Weighted clusters for the spin-1/2 XXZ model in a field on a modulated kagome lattice, J = (0.6, 1, 0.5, 0.2), Δ = 2, h = 1.2

Spins 1/2 sit on an infinite kagome lattice with a periodic pattern of couplings. Its 2D cell has nine sites (A1 to A6, B1 to B3), and B2(0,1) is B2 shifted by (0,1) cells. Each cell's 18 bonds form four symmetry classes:
class 1, J₁ = 0.6: A1–A2, A3–A5, A4–A6 (making dimers)
class 2, J₂ = 1: A1–B1, A2–B1, A3–B2, A4–B3, A5–B2, A6–B3 (making three-site paths)
class 3, J₃ = 0.5: B1–B2(0,1), B1–B3(−1,1), B2–B3(−1,0) (making triangles)
class 4, J₄ = 0.2: A1–A3, A1–A4, A2–A5(1,0), A2–A6(0,1), A3–A4, A5–A6(−1,1) (making triangles)
H = Σ J (SˣᵢSˣⱼ + SʸᵢSʸⱼ + Δ SᶻᵢSᶻⱼ) − h Σ Sᶻᵢ counts each bond once, with Δ = 2, h = 1.2 and ħ = 1. Bound the ground-state energy per site, e.

Bounds are rounded outwards (lower ones down, upper ones up), and the levels in the term-by-term sum down. Gaps and percentages come from the printed numbers.

Let t₁, t₂, t₃, t₄ be the means of ⟨SˣSˣ + SʸSʸ⟩ over each class, z₁, z₂, z₃, z₄ those of ⟨SᶻSᶻ⟩ over each class and m(A), m(B) those of ⟨Sᶻ⟩ over each letter's sites. Then e = 0.2 t₁ + (2/3)t₂ + (1/6)t₃ + (2/15)t₄ + 0.4 z₁ + (4/3)z₂ + (1/3)z₃ + (4/15)z₄ − 0.8 m(A) − 0.4 m(B). Let each bond take the field 0.6 |J| from an A site and 0.4 |J| from a B site. One bond splits by its total Sᶻ, with levels −0.6, 0, −0.06, 0.66 in class 1; −0.5 ± √0.26, 0, 1 in class 2; −0.5, 0, 0.05, 0.45 in class 3; −0.2, 0, −0.02, 0.22 in class 4. Term by term, e ≥ −(1/3) × 0.6 − (2/3) × 1.01 − (1/3) × 0.5 − (2/3) × 0.2 > −1.1734.

Any state bounds e from above. These repeat a unit along the given cell vectors, perhaps with commuting or disjoint gates on top, so that interval arithmetic can evaluate them on the infinite lattice.
optimized unit | repeated by | e ≤
nine unentangled spins | (1,0) (0,1) | −0.3944
nine spins with 18 commuting gates exp(−iθSᶻSᶻ), one a bond, in local axes | (1,0) (0,1) | −0.5281
one 9-site cluster | (1,0) (0,1) | −0.5527
two 9-site clusters joined by four 3-site gates | (1,0) (1,−2) | −0.5527

For Anderson's cluster bound, spread one cell's total couplings, 1.8 for t₁, 6 for t₂, 1.5 for t₃, 1.2 for t₄, 3.6 for z₁, 12 for z₂, 3 for z₃, 2.4 for z₄, −7.2 for m(A) and −3.6 for m(B), over the matching terms in a cluster, to make an operator W. Averaged over its symmetry copies, ⟨W⟩ = 9e in the ground state, so e ≥ λ/9 for its lowest eigenvalue λ. The weights can be tuned, and other terms added with weights that cancel over equivalent places, since neither changes that average. These are five of 38 clusters tried with tuned weights, each the best trade-off of bound and simplicity in its size range, except IV, picked as a weaker contrast:
I, A1 with its four neighbours and two further sites: A1, A3, A4, A2, B1, B3(−1,1), B2(0,1)
II, B1 with its four neighbours and four further sites: B1, B2(0,1), B3(−1,1), A1, A2, A3, A6(0,1), A4, A5(1,0)
III, B1 with two of its four neighbours and nine further sites: B1, B2(0,1), B3(−1,1), A5(0,1), A4(−1,1), A1(−1,1), A2(−1,1), B1(−1,1), A3(0,1), A6(−1,1), A3(−1,1), A6(−1,2)
IV, a class-4 triangle with its six neighbours and three further sites: A1, A3, A4, A2, A5, A6, B1, B2, B3, B1(0,−1), B2(1,0), B3(−1,1)
V, B1 with its four neighbours and nine further sites: B1, B2(0,1), B3(−1,1), A5(0,1), A4(−1,1), A1(−1,1), A2(−1,1), B1(−1,1), A1, A2, A3(0,1), A6(−1,1), A3(−1,1), A6(−1,2)

The table has certified lower bounds on e, with the number of free weights in brackets. The gap is from a row's best bound to the best trial state's energy, relative to that energy's magnitude, 0.5527.
cluster | sites | bonds by class | equal weights | tuned weights | added pair terms | added three-site terms | gap | seconds
I | 7 | 1+2+3+3 | −0.7795 | −0.5657 (15) | −0.5655 (19) | −0.5649 (40) | 2.2% | 0.7
II | 9 | 1+2+3+6 | −0.7920 | −0.5639 (9) | none free | −0.5638 (12) | 2.0% | 1
III | 12 | 3+6+3+6 | −0.6671 | −0.5617 (17) | −0.5608 (29) | −0.5600 (84) | 1.3% | 25
IV | 12 | 3+6+3+3 | −0.7605 | −0.5817 (4) | −0.5815 (10) | −0.5810 (28) | 5.1% | 5
V | 14 | 4+8+3+6 | −0.6005 | −0.5604 (22) | −0.5594 (46) | not run | 1.2% | 26
On V, tuned weights close 84% of the gap from −0.6005 and added pair terms 2.1%. The 9 sites of II beat the 12 of IV by 0.0172.

Number the sites of IV from 1 to 12. Each row's terms share its weight evenly.
for | terms | equal weight | mean in a ground state of that W | tuned weight
t₁ | 1–4, 2–5, 3–6 | 1.8 | 0.066 | 1.8
t₂ | 1–7, 2–8, 3–9 | 3 | −0.313 | 3.25
t₂ | 4–7, 5–8, 6–9 | 3 | −0.177 | 2.75
t₃ | 7–12, 8–10, 9–11 | 1.5 | −0.090 | 1.5
t₄ | 1–2, 1–3, 2–3 | 1.2 | −0.013 | 1.2
z₁ | 1–4, 2–5, 3–6 | 3.6 | 0.171 | 3.6
z₂ | 1–7, 2–8, 3–9 | 6 | −0.226 | 6.63
z₂ | 4–7, 5–8, 6–9 | 6 | −0.185 | 5.37
z₃ | 7–12, 8–10, 9–11 | 3 | −0.171 | 3
z₄ | 1–2, 1–3, 2–3 | 2.4 | 0.139 | 2.4
m(A) | 1, 2, 3 | −3.6 | 0.380 | −4.99
m(A) | 4, 5, 6 | −3.6 | 0.462 | −2.21
m(B) | 7, 8, 9 | −1.8 | −0.333 | −3.82
m(B) | 10, 11, 12 | −1.8 | 0.490 | 0.22
Equal weights let m(B) be −0.333 on site 7 but 0.490 on the equivalent site 10. Tuning gives these two terms the weights −1.3 and 0.073, and both means become 0.017 in a mixture of the tuned W's lowest states. For total Sᶻ = 0, 1, 2, 3, 4, W's lowest levels are −5.2212, −5.2348, −5.2354, −5.2352, −3.5923, and no other sector goes below the least of them. With these rounded weights, interval Cholesky factorization proves W ≥ −5.2355, so e ≥ −0.5818. The table's −0.5817 comes from a separate certificate, with the weights tuned to seven decimals.

That optimum still tells apart operators that the lattice makes equivalent. Added terms equalize the set below, the best of up to four tried, using one of the six further free weights.
added terms | mean beforehand | weight
SˣSˣ + SʸSʸ on 1–11, 2–12, 3–10 | −0.020 | −0.1585
SˣSˣ + SʸSʸ on 4–9, 5–7, 6–8 | −0.001 | 0.1585
The 14 earlier weights are now 1.8, 3.2561, 2.7439, 1.5, 1.2, 3.6, 6.5834, 5.4166, 3, 2.4, −4.9713, −2.2287, −3.8214, 0.2214. With this rounding, W ≥ −5.2335, so e ≥ −0.5815, a gain of 0.0003.

The best lower bound is the table's entry for V with added pair terms, whose certificate isn't printed. So −0.5594 ≤ e ≤ −0.5527, which is 0.1583 to 0.1650 below the unentangled state's −0.3944. Diagonalizing 9 sites with periods (1,0) (0,1) gives an uncertified −0.5616, which the lower bound rules out for the infinite lattice.
uncertified mean | optimum of cluster V | best trial state | difference × coefficient in e
t₁ | 0.1674 | 0.2063 | 0.0078
t₂ | −0.3175 | −0.3388 | −0.0142
t₃ | −0.0437 | −0.0390 | 0.0008
t₄ | −0.0315 | 0.0000 | 0.0042
z₁ | 0.0319 | 0.0437 | 0.0047
z₂ | −0.1376 | −0.1452 | −0.0101
z₃ | −0.0349 | −0.0251 | 0.0033
z₄ | 0.0467 | 0.0862 | 0.0105
m(A) | 0.2792 | 0.2935 | −0.0114
m(B) | −0.0590 | −0.0871 | 0.0112
The last column adds up to 0.0068, which differs from cluster V's gap of 0.0067 owing to rounding.

Retuning cluster III, without added terms, at other values of h gives these bounds, beside some of its uncertified means:
h | e ≥ | m(A) | m(B)
0.45 | −0.4537 | 0.14 | −0.04
0.7 | −0.4806 | 0.22 | −0.04
0.95 | −0.5202 | 0.28 | −0.05
1.45 | −0.6035 | 0.28 | −0.05
1.7 | −0.6456 | 0.28 | −0.05
2.2 | −0.7370 | 0.33 | −0.01
Used as a trial state at another h, the original ground state has energy e + (−(2/3)m(A) − (1/3)m(B))(h − 1.2), which can't be below that row's bound. Since e ≤ −0.5527, h = 2.2 gives (2/3)m(A) + (1/3)m(B) ≤ (−0.7370 + 0.5527)/(−1) ≤ 0.185 and h = 0.7 gives (2/3)m(A) + (1/3)m(B) ≥ (−0.4806 + 0.5527)/0.5 ≥ 0.144.